Two-electron density-matrix bounds for the penta-2,4-dieniminium ion (C₅H₈N⁺), (10e, 10o)

The model geometry is planar Cs, with these bond lengths in Å: C1–C2 1.34; C2–C3 1.42; C3–C4 1.37; C4–C5 1.40; C5–N 1.30; C1–H1 1.08; C1–H2 1.08; C2–H3 1.08; C3–H4 1.08; C4–H5 1.08; C5–H6 1.09; N–H7 1.01; N–H8 1.01. Angles: C4–C3–C2 124°, C1–C2–C3 122°, C5–C4–C3 122°, N–C5–C4 124°, H4–C3–C2 117°, H3–C2–C3 118°, H5–C4–C3 119°, H1–C1–C2 122°, H2–C1–C2 122°, H6–C5–C4 119°, H7–N–C5 121°, H8–N–C5 122°. Dihedrals: C4–C3–C2–C1 180°, C5–C4–C3–C2 180°, N–C5–C4–C3 180°, H1–C1–C2–C3 180°, H7–N–C5–C4 0°. H is the Coulomb Hamiltonian of 10 electrons in the 10 natural orbitals of a ¹A′ CASSCF/6-31G solution, with 17 inner orbitals (17 a′) kept full. This finite model is defined by its integrals in double precision, and its lower bounds say nothing about the continuum.

Orbitals (Cs labels; main atomic weights):
1 (a′): σ(C1–H1, C1–H2); C1 2s 31%, C1 2p 25%, H2 1s 22%
2 (a′): σ(C1–H1, C1–H2); C1 2p 56%, H1/H2 1s 42%
3 (a″): π(C4–C5, C5–N); N 2p 45%, C5 2p 34%
4 (a″): π(C–C); C3 2p 29%, C2 2p 27%, N 2p 17%
5 (a″): π(C1–C2); C1 2p 31%, C4 2p 27%, C2 2p 23%
6 (a″): mixed π; C1 2p 42%, C3 2p 21%, C4 2p 14%
7 (a″): π*(C1–C2, C2–C3); C2 2p 33%, C3 2p 26%, C5 2p 16%
8 (a″): π*(C–C, C–N); C5 2p 38%, C4 2p 29%
9 (a′): σ*(C1–H1, C1–H2); C1 2s 30%, H2 1s 28%, H1 1s 27%
10 (a′): σ*(C1–H1, C1–H2); C1 2p 39%, H1 1s 29%

The determinant Φ with occupations |2222200000⟩ lies at −248.1007 hartree. E is H's lowest singlet eigenvalue, in millihartree (mEh) from there, and −E will be called the correlation energy. How closely does each positivity condition bound E, and what does it forbid?

Energy bounds are rounded outwards (lower ones down, upper ones up). The gaps and percentages that follow come from the printed numbers, and are rounded down where marked ≥.

⟨H⟩ is linear in the one- and two-electron density matrices (the moments), so its minimum under conditions that every state obeys is a lower bound, here certified in interval arithmetic. The minimizing moments are called the optimum. With annihilators a, occupations n = a†a and their total N, ⟨B†B⟩ ≥ 0 for any linear combination B of monomials aa (D), a†a† (Q) or a†a (G). For aaa (T1) or a†aa (T2), the three-electron terms cancel in ⟨B†B + BB†⟩ ≥ 0. The moments are spin-invariant, and obey the sum rules ⟨X(N − 10)⟩ = ⟨XS_z⟩ = 0 for X = 1 or a†a. So the 10 electrons form 15 singlet and 30 triplet pairs, as do the 10 holes. The 1,358 distinct moments fill blocks of these sizes.
operators | A′ | A″
D, Q, spin 0 | 31 | 24
D, Q, spin 1 | 21 | 24
G, spin 0 | 52 | 48
G, spin 1 | 52 | 48
T1, spin 1/2 | 164 | 166
T1, spin 3/2 | 64 | 56
T2, spin 1/2 | 496 | 504
T2, spin 3/2 | 228 | 222

H couples Φ by V = 82 mEh to a function with occupations |2222020000⟩ that lies Δ = 471 above it, so those two alone reach about Δ/2 − √(V² + Δ²/4) = −14. Full CI (9,772 ¹A′ functions) gives a state Ψ with the leading weights |2222200000⟩ 0.877, |2222020000⟩ 0.028, |2221111000⟩ 0.022, |1122200011⟩ 0.0062, |2220220000⟩ 0.0058, |2212110100⟩ 0.0047 and occupations 1.981, 1.979, 1.959, 1.934, 1.890, 0.121, 0.059, 0.039, 0.021, 0.019. Ψ proves E ≤ −117.668 and is numerically exact, so a lower bound's gap to that is its own slack. Among cheaper upper bounds, CISD (183 functions) gives −107.7, CISDT (1,035 functions) gives −108.5 and CISDTQ (3,333 functions) gives −117.29.

In the ladder, Pauli caps each spin orbital at one electron. An eigenvalue is the least value of a condition's mean square over B with coefficients of norm 1, and the last column has those below −10⁻⁵ of the next two conditions, at each optimum.
conditions | E ≥ | gap | gap over −E | seconds | eigenvalues
D | −7958 | 7840.332 | 6663% | 0.7 | Q −4.0, G −20
D+Pauli | −5936 | 5818.332 | 4945% | 0.9 | Q −1.0, G −7.6
DQ | −2479 | 2361.332 | 2007% | 0.9 | G −4.0, T1 −0.50
DG | −142.6 | 24.932 | 21% | 1.3 | Q −0.050, T1 −0.047
DQG | −133.55 | 15.882 | 13% | 1.3 | T1 −0.011, T2 −0.020
DQG+T1 | −121.22 | 3.552 | 3.0% | 3.4 | T2 −0.0033
DQG+T2 | −117.944 | 0.276 | 0.23% | 29 | T1 −0.00011
DQG+T1+T2 | −117.922 | 0.254 | 0.22% | 32 | –

D alone lets orbital 1 [σ(C1–H1, C1–H2)] hold 4.52 electrons, and Pauli closes 26% of the D gap.

The D+Pauli optimum violates Q, for example on orbital 3 [π(C4–C5, C5–N)]. For B = a†₃↑a†₃↓, B†B = (1−n₃↑)(1−n₃↓) = 1 − n₃↑ − n₃↓ + n₃↑n₃↓ has the mean 0.012 in Ψ, but −0.924 in that optimum. In all, Q closes 59% of the D+Pauli gap. Imposing this inequality alone gives E ≥ −5577, or 10% of the gain from Q.

The DQ optimum violates G, for example on orbitals 2 [σ(C1–H1, C1–H2)] and 7 [π*(C1–C2, C2–C3)]. For B = a†₂↑a₇↓, B†B = (1−n₂↑)n₇↓ = n₇↓ − n₂↑n₇↓ has the rounded mean 0.000 in Ψ, but −0.750 in that optimum. In all, G closes 99.3% of the DQ gap. Imposing this inequality alone gains next to nothing. All of G on these 2 orbitals gains next to nothing.

The DG optimum violates Q, for example on orbitals 2 [σ(C1–H1, C1–H2)], 5 [π(C1–C2)] and 6 [mixed π]. Take B₁ = a†₆↑a†₆↓, B₂ = a†₅↑a†₅↓ and B₃ = a†₂↑a†₂↓.
rounded mean of | Ψ | DG
B₁†B₁ = (1−n₆↑)(1−n₆↓) = 1 − n₆↑ − n₆↓ + n₆↑n₆↓ | 0.918 | 0.910
B₂†B₂ = (1−n₅↑)(1−n₅↓) = 1 − n₅↑ − n₅↓ + n₅↑n₅↓ | 0.036 | 0.048
B₃†B₃ = (1−n₂↑)(1−n₂↓) = 1 − n₂↑ − n₂↓ + n₂↑n₂↓ | 0.006 | 0.005
B₁†B₂ = a₆↓a₆↑a†₅↑a†₅↓ = a†₅↑a†₅↓a₆↓a₆↑ | −0.166 | −0.189
B₁†B₃ = a₆↓a₆↑a†₂↑a†₂↓ = a†₂↑a†₂↓a₆↓a₆↑ | −0.005 | −0.047
B₂†B₃ = a₅↓a₅↑a†₂↑a†₂↓ = a†₂↑a†₂↓a₅↓a₅↑ | 0.001 | −0.012
For B = B₁ + 3B₂ + 3B₃, the last column gives ⟨B†B⟩ = 0.910 + 9×0.048 + 9×0.005 − 6×0.189 − 6×0.047 − 18×0.012 = −0.245, against 0.288 in Ψ. In all, Q closes 36% of the DG gap. Imposing this 3×3 block alone gains next to nothing. All of Q on these 3 orbitals gains next to nothing.

The DQG optimum violates T1, for example on orbitals 3 [π(C4–C5, C5–N)], 4 [π(C–C)], 5 [π(C1–C2)] and 8 [π*(C–C, C–N)]. Take B₁ = a₈↑a₄↑a₃↑ and B₂ = a₈↑a₅↑a₃↑ (braces are anticommutators).
rounded mean of | Ψ | DQG
{B₁†, B₁} = n₃↑n₄↑n₈↑ + (1−n₃↑)(1−n₄↑)(1−n₈↑) = 1 − n₃↑ − n₄↑ − n₈↑ + n₃↑n₄↑ + n₃↑n₈↑ + n₄↑n₈↑ | 0.0047 | 0.0052
{B₂†, B₂} = n₃↑n₅↑n₈↑ + (1−n₃↑)(1−n₅↑)(1−n₈↑) | 0.0052 | 0.0003
{B₁†, B₂} = [n₃↑n₈↑ − (1−n₃↑)(1−n₈↑)]a†₄↑a₅↑ = −(1 − n₃↑ − n₈↑)a†₄↑a₅↑ | −0.0039 | −0.0061
In the last column the cross term's size exceeds the Cauchy–Schwarz limit √(0.0052×0.0003) = 0.0012. For B = B₁ + B₂, ⟨B†B + BB†⟩ = 0.0052 + 0.0003 − 2×0.0061 = −0.0067, against 0.0021 in Ψ. In all, T1 closes 78% of the DQG gap. Imposing this 2×2 block alone gives E ≥ −133.39, or 1.3% of the gain from T1. All of T1 on these 4 orbitals gives E ≥ −133.24, or 2.5% of that gain.

The DQG optimum violates T2, for example on orbitals 1, 2 [σ(C1–H1, C1–H2)], 5 [π(C1–C2)] and 9, 10 [σ*(C1–H1, C1–H2)]. Take B₁ = a†₅↓a₉↑a₂↑ and B₂ = a†₅↓a₁₀↑a₁↑.
rounded mean of | Ψ | DQG
{B₁†, B₁} = n₂↑(1−n₅↓)n₉↑ + (1−n₂↑)n₅↓(1−n₉↑) = n₅↓ − n₂↑n₅↓ + n₂↑n₉↑ − n₅↓n₉↑ | 0.0075 | 0.0057
{B₂†, B₂} = n₁↑(1−n₅↓)n₁₀↑ + (1−n₁↑)n₅↓(1−n₁₀↑) | 0.0071 | 0.0054
{B₁†, B₂} = [(1−n₅↓) + n₅↓]a†₂↑a†₉↑a₁₀↑a₁↑ = a†₂↑a†₉↑a₁₀↑a₁↑ | −0.0066 | −0.0075
In the last column the cross term's size exceeds the Cauchy–Schwarz limit √(0.0057×0.0054) = 0.0055. For B = B₁ + B₂, ⟨B†B + BB†⟩ = 0.0057 + 0.0054 − 2×0.0075 = −0.0039, against 0.0014 in Ψ. In all, T2 closes 98% of the DQG gap. Imposing this 2×2 block alone gives E ≥ −133.45, or 0.6% of the gain from T2. All of T2 on these 5 orbitals gives E ≥ −131.79, or 11% of that gain.

The DQG+T1 optimum violates T2, for example on orbitals 6 [mixed π] and 9, 10 [σ*(C1–H1, C1–H2)]. Take B₁ = a†₁₀↓a₁₀↑a₆↑ and B₂ = a†₉↓a₉↑a₆↑.
rounded mean of | Ψ | DQG+T1
{B₁†, B₁} = n₆↑n₁₀↑(1−n₁₀↓) + (1−n₆↑)(1−n₁₀↑)n₁₀↓ = n₁₀↓ + n₆↑n₁₀↑ − n₆↑n₁₀↓ − n₁₀↑n₁₀↓ | 0.00386 | 0.00334
{B₂†, B₂} = n₆↑n₉↑(1−n₉↓) + (1−n₆↑)(1−n₉↑)n₉↓ | 0.00396 | 0.00259
{B₁†, B₂} = [n₆↑ + (1−n₆↑)]a†₉↓a†₁₀↑a₁₀↓a₉↑ = a†₉↓a†₁₀↑a₁₀↓a₉↑ | −0.00325 | −0.00325
In the last column the cross term's size exceeds the Cauchy–Schwarz limit √(0.00334×0.00259) = 0.00294. For B = B₁ + B₂, ⟨B†B + BB†⟩ = 0.00334 + 0.00259 − 2×0.00325 = −0.00057, against 0.00132 in Ψ. In all, T2 closes 93% of the DQG+T1 gap. Imposing this 2×2 block alone gives E ≥ −121.20, or 0.6% of the gain from T2. All of T2 on these 3 orbitals gives E ≥ −121.20, or 0.6% of that gain.

The optima's moments, here and above, are uncertified. In this selection, n with no arrow counts both spins, and S is an orbital's spin.
rounded mean of | Ψ | DQG+T1+T2 | DQG+T1 | DQG | DQ
n₁ | 1.981 | 1.980 | 1.980 | 1.975 | 1.000
n₂ | 1.979 | 1.978 | 1.974 | 1.977 | 1.000
n₃ | 1.959 | 1.959 | 1.958 | 1.954 | 1.000
n₄ | 1.934 | 1.934 | 1.933 | 1.927 | 1.000
n₅ | 1.890 | 1.889 | 1.885 | 1.865 | 1.000
n₆ | 0.121 | 0.121 | 0.127 | 0.139 | 1.000
n₇ | 0.059 | 0.059 | 0.061 | 0.068 | 1.000
n₈ | 0.039 | 0.039 | 0.040 | 0.047 | 1.000
n₉ | 0.021 | 0.021 | 0.021 | 0.025 | 1.000
n₁₀ | 0.019 | 0.019 | 0.020 | 0.022 | 1.000
a†₆↑a†₆↓a₅↓a₅↑ | −0.166 | −0.166 | −0.170 | −0.181 | −0.027
a†₆↑a†₆↓a₄↓a₄↑ | −0.076 | −0.076 | −0.072 | −0.073 | −0.043
a†₇↑a†₇↓a₄↓a₄↑ | −0.071 | −0.072 | −0.077 | −0.102 | 0.048
S₄·S₅ | −0.018 | −0.018 | −0.017 | −0.012 | −0.019
S₆·S₇ | −0.017 | −0.017 | −0.016 | −0.011 | 0.108

So −117.922 ≤ E ≤ −117.668. CISD provably holds at least 107.7/133.55 ≥ 80.6% of the correlation energy by DQG, and 107.7/117.922 ≥ 91.3% by DQG+T1+T2.